Making a bootstrap see the offset charge of a loop of three Josephson junctions

Superconducting islands 1 and 2 and the ground, 0, are joined by the junctions 1–0, 1–2 and 2–0 (area 0.5). A junction of the default area, 1, has capacitance C and Josephson energy 0.5, in units of e²/2C. A further capacitance 2C joins each of 1–0 and 2–0. H = 4(n − g)ᵀc⁻¹(n − g) + V, where c is the capacitance matrix in units of C, nⱼ = −i ∂/∂φⱼ counts Cooper pairs, with no cut-off, the offset charges are g = (0.5, 0), and
  V = −0.5 cos φ₁ − 0.25 cos φ₂ − 0.5 cos(φ₁ − φ₂).
Bound the ground energy E₀.

Bounds, including those on the charging energy, ε and the shift, are rounded outwards (lower ones down, upper ones up). Gaps and percentages come from the printed numbers.

Here c = [4, −1; −1, 3.5], so the charging energy at g = 0 is (14n₁² + 8n₁n₂ + 16n₂²)/13. With the offsets it is (28n₁² + 16n₁n₂ + 32n₂² − 28n₁ − 8n₂ + 7)/26. With uⱼ = exp(iφⱼ), n − g has the same commutators as n, so squares alone can't prove more than the ground energy at g = 0. But charges are integers, which makes each of these products P nonnegative:
  n₁(n₁ − 1), n₂(n₂ − 1), (n₁ + n₂)(n₁ + n₂ − 1), (n₁ − n₂)(n₁ − n₂ − 1)

Subtracting
  0.3n₁(n₁ − 1) + 0.2(n₁ + n₂)(n₁ + n₂ − 1)
leaves the charging energy (75n₁² + 28n₁n₂ + 134n₂² − 75n₁ − 14n₂ + 35)/130, which is at least 0.125 for all real n. Its offset can only raise the energy, so E₀ ≥ 0.125 + min ε, where ε is the local energy of any exp F under (75n₁² + 28n₁n₂ + 134n₂²)/130 + V. Take
  F = 0.54 cos φ₁ + 0.23 cos φ₂ + 0.23 cos(φ₁ − φ₂)
  ∂₁F = −0.54 sin φ₁ − 0.23 sin(φ₁ − φ₂)
  ∂₂F = −0.23 sin φ₂ + 0.23 sin(φ₁ − φ₂)
  ε = (−385335 − 616960 cos φ₁ − 185124 cos φ₂ + 218700 cos 2φ₁ + 34776 cos(φ₁ + φ₂) − 502176 cos(φ₁ − φ₂) + 70886 cos 2φ₂ + 151524 cos(2φ₁ − φ₂) + 126960 cos(φ₁ − 2φ₂) + 95749 cos(2φ₁ − 2φ₂))/2600000
A sum of squares proves ε ≥ −0.48, so E₀ ≥ −0.355. With more harmonics,
  F = 0.61 cos φ₁ + 0.24 cos φ₂ − 0.01 cos 2φ₁ + 0.33 cos(φ₁ − φ₂) − 0.03 cos(2φ₁ − φ₂) − 0.02 cos(φ₁ − 2φ₂)
  ε = (−559290 − 508864 cos φ₁ − 214286 cos φ₂ + 234339 cos 2φ₁ + 44868 cos(φ₁ + φ₂) − 72232 cos(φ₁ − φ₂) + 88652 cos 2φ₂ − 18300 cos 3φ₁ − 1344 cos(2φ₁ + φ₂) + 20130 cos(2φ₁ − φ₂) − 376 cos(φ₁ + 2φ₂) − 31920 cos(φ₁ − 2φ₂) + 300 cos 4φ₁ − 57828 cos(3φ₁ − φ₂) + 170377 cos(2φ₁ − 2φ₂) − 24384 cos(φ₁ − 3φ₂) + 1632 cos(4φ₁ − φ₂) − 47540 cos(3φ₁ − 2φ₂) − 39732 cos(2φ₁ − 3φ₂) + 3402 cos(4φ₁ − 2φ₂) + 4176 cos(3φ₁ − 3φ₂) + 2220 cos(2φ₁ − 4φ₂))/2600000
Now ε ≥ −0.43, so E₀ ≥ −0.305. On the charge states (0, 0), (0, 1), (1, −1), (1, 0), (1, 1),
  H = [7/26, −0.125, −0.25, −0.25, 0; −0.125, 31/26, 0, −0.25, −0.25; −0.25, 0, 31/26, −0.125, 0; −0.25, −0.25, −0.125, 7/26, −0.125; 0, −0.25, 0, −0.125, 47/26],
and the vector (0.97, 0.31, 0.29, 1, 0.11) gives E₀ ≤ −0.100.

Level L imposes ⟨O†O⟩ ≥ 0 on products of up to L of V's exponentials, or up to L − 1 and one charge, and ⟨O†PO⟩ ≥ 0 on products of up to L − 1. The duals are checked exactly. The gap is the distance to the best upper bound, relative to the shift E₀(g) − E₀(0) ≈ 0.0717.

L | free moments | lower bound without P | with P | gap | seconds
1 | 20 | −0.385 | −0.352 | 2.5 | 0.03
2 | 98 | −0.25680 | −0.18453 | 0.12 | 0.4
3 | 248 | −0.24829 | −0.17652 | 0.0050 | 10

A trial state with all |nⱼ| ≤ 15 gives E₀ ≤ −0.17616. At g = 0, the last bound without P and a similar trial state put E₀(0) in [−0.24829, −0.24790], so the shift lies in [0.07138, 0.07213]. At level 2 the heaviest term with P is about 0.48 O†PO, with P = n₁(n₁ − 1) and O ≈ 1 − 0.1u₁ − 0.1u₁⁻¹ − 0.1u₁u₂⁻¹ − 0.1u₁⁻¹u₂, rounded to tenths and without any smaller terms.

kept at level 2 (selected cases) | lower bound | part of the full gain
no P | −0.25680 | 0%
only ⟨P⟩ ≥ 0 | −0.23605 | 28.7%
only single islands' P | −0.19194 | 89.7%
only P = n₁(n₁ − 1) | −0.19194 | 89.7%
only P = n₂(n₂ − 1) | −0.25680 | 0%
only P = (n₁ + n₂)(n₁ + n₂ − 1) | −0.20618 | 70.0%
everything | −0.18453 | 100%

The last optimum without P has ⟨n⟩ = g, and its least ⟨P⟩ is ⟨(n₁ + n₂)(n₁ + n₂ − 1)⟩ = −0.10, which no integer charge allows.

As the first offset varies:

g₁ | E₀, from level 2 and a trial state
0 | [−0.2568, −0.2479]
0.1 | [−0.254, −0.242]
0.2 | [−0.240, −0.226]
0.3 | [−0.217, −0.204]
0.4 | [−0.1940, −0.1845]